Critical couplings of the finite-range well r⁶(1 − r²) in two dimensions, from Birman–Schwinger traces

In the continuum in two dimensions, H = −∇² − g v(r) (ħ = 1, mass ½), with v(r) = r⁶(1 − r²) for r < 1 and v = 0 beyond. Bound states with |m| = 1 appear at couplings g₁ < g₂ < …. Bound the first two from the sums Tₙ = Σⱼ gⱼ⁻ⁿ, then repeat for |m| = 2 and for |m| = 3.

Bounds are rounded outwards (lower ones down, upper ones up). Percentages come from the printed numbers.

At zero energy the radial function is r f, with f″ + 3f′/r = −g v f and f(0) = 1. It joins 1/r at r = 1 when the Jost function D(g) = f(1) + f′(1)/2 vanishes. In f = Σ(−g)ⁿfₙ, with f₀ = 1, the step from v fₙ to fₙ₊₁ turns r^p into r^(p+2)/((p + 2)(p + 4)). With D = Σ(−g)ⁿdₙ, so that dₙ₊₁ = ∫₀¹ r v fₙ dr/2:

v f₀ = r⁶ − r⁸
f₁ = r⁸/80 − r¹⁰/120
d₁ = 1/16 − 1/20 = 1/80 = 0.0125
v f₁ = r¹⁴/80 − r¹⁶/48 + r¹⁸/120
f₂ = r¹⁶/23040 − r¹⁸/17280 + r²⁰/52800
d₂ = 1/2560 − 1/1728 + 1/4800 = 7/345600 ≈ 0.00002025463
d₃ = 349/27675648000, d₄ ≈ 4.139691×10⁻¹²

Decimals are shown rounded, and later steps use unrounded values. D is the determinant Π(1 − g/gⱼ) of a positive kernel, so T₁ = d₁, T₂ = d₁T₁ − 2d₂, and so on by Newton's identities:

T₂ = 1/6400 − 7/172800 = 1/8640 ≈ 0.000115740741
T₃ = 1/691200 − 7/27648000 + 349/9225216000 = 71/57657600 ≈ 1.23140748×10⁻⁶
T₄ ≈ 1.53925935×10⁻⁸ − 2.3442858×10⁻⁹ + 1.576296×10⁻¹⁰ − 1.65588×10⁻¹¹ ≈ 1.31893785×10⁻⁸

Positivity means Tₙ^(−1/n) < g₁ < Tₙ₋₁/Tₙ. By Bonferroni's inequalities, the first zero of D cut off at order n is a lower bound for odd n and an upper one for even n. A validated node count gives 93.314435 < g₁ < 93.314436, and brackets give each printed bound's relative error, from the middle of that interval.

n | Tₙ^(−1/n) | Tₙ₋₁/Tₙ | zero at order n
1 | 80.0 (14%) | none | 80.0 (14%)
2 | 92.95 (0.39%) | 108.0 (16%) | 94.5 (1.3%)
3 | 93.296 (0.020%) | 94.00 (0.73%) | 93.280 (0.037%)
4 | 93.3133 (0.0012%) | 93.364 (0.053%) | 93.31509 (0.00070%)

Four traces also define a 2×2 Ritz problem, (T₁ − gT₂)(T₃ − gT₄) = (T₂ − gT₃)², or g² − 2193.943g + 196059.0 = 0. Its roots G₁ ≈ 93.3344 and G₂ ≈ 2100.6 give g₁ ≤ 93.335, 2.4 times closer than T₃/T₄, and g₂ ≤ 2101. Taking G₂⁻⁴ ≈ 5.14×10⁻¹⁴ out of T₄ raises that trace's bound from 93.31337 to g₁ ≥ 93.31347, which removes 9.4% of its error. Taking G₁⁻² ≈ 0.000114793 out of T₂ gives g₂ ≥ 1027, which is 10% below the node count's g₂ ≈ 1141.9.

For |m| = 2, the divisor is (p + 2)(p + 6) and D = f(1) + f′(1)/4:
v f₀ = r⁶ − r⁸
f₁ = r⁸/96 − r¹⁰/140
d₁ = 1/32 − 1/40 = 1/160 = 0.00625
v f₁ = r¹⁴/96 − 59r¹⁶/3360 + r¹⁸/140
f₂ = r¹⁶/30720 − 59r¹⁸/1330560 + r²⁰/67200
d₂ = 1/6144 − 59/241920 + 1/11200 = 79/9676800 ≈ 8.163856×10⁻⁶
d₃ ≈ 4.486280×10⁻⁹, d₄ ≈ 1.349997×10⁻¹²
T₂ = 1/25600 − 79/4838400 = 11/483840 ≈ 0.00002273479
T₃ = 11/77414400 − 79/1548288000 + 6953/516612096000 = 3/28700672 ≈ 1.045272×10⁻⁷
T₄ ≈ 6.5329481×10⁻¹⁰ − 1.8560353×10⁻¹⁰ + 2.803925×10⁻¹¹ − 5.39999×10⁻¹² ≈ 4.903305×10⁻¹⁰
Then g² − 3104.981g + 615544.1 = 0, so 212.510 ≤ g₁ ≤ 212.84 and, from T₂, 1232 ≤ g₂ ≤ 2893.

For |m| = 3, the divisor is (p + 2)(p + 8) and D = f(1) + f′(1)/6:
v f₀ = r⁶ − r⁸
f₁ = r⁸/112 − r¹⁰/160
d₁ = 1/48 − 1/60 = 1/240 ≈ 0.004166667
v f₁ = r¹⁴/112 − 17r¹⁶/1120 + r¹⁸/160
f₂ = r¹⁶/39424 − 17r¹⁸/483840 + r²⁰/83200
d₂ = 1/10752 − 17/120960 + 1/19200 = 11/2419200 ≈ 4.546958×10⁻⁶
d₃ = 1297/581188608000, d₄ ≈ 6.188961×10⁻¹³
T₂ = 1/57600 − 11/1209600 = 1/120960 ≈ 8.267196×10⁻⁶
T₃ = 1/29030400 − 11/580608000 + 1297/193729536000 = 43/1937295360 ≈ 2.219589×10⁻⁸
T₄ ≈ 9.248289×10⁻¹¹ − 3.759059×10⁻¹¹ + 9.298473×10⁻¹² − 2.475584×10⁻¹² ≈ 6.171519×10⁻¹¹
Then g² − 4195.589g + 1374988 = 0, so 356.78 ≤ g₁ ≤ 358.4 and, from T₂, 1445 ≤ g₂ ≤ 3838.

In these two cases node counts give g₁ ≈ 212.536 and 356.95, and g₂ ≈ 1427.1 and 1735.8, so g₂/g₁ goes from 12.2 to 6.71 and 4.86. Bargmann's 1/T₁ now falls short of g₁ by 25% and 33%, and T₂^(−1/2) by 1.3% and 2.6%. Since 358.4 < 1027, the first |m| = 3 level binds before the second |m| = 1 level.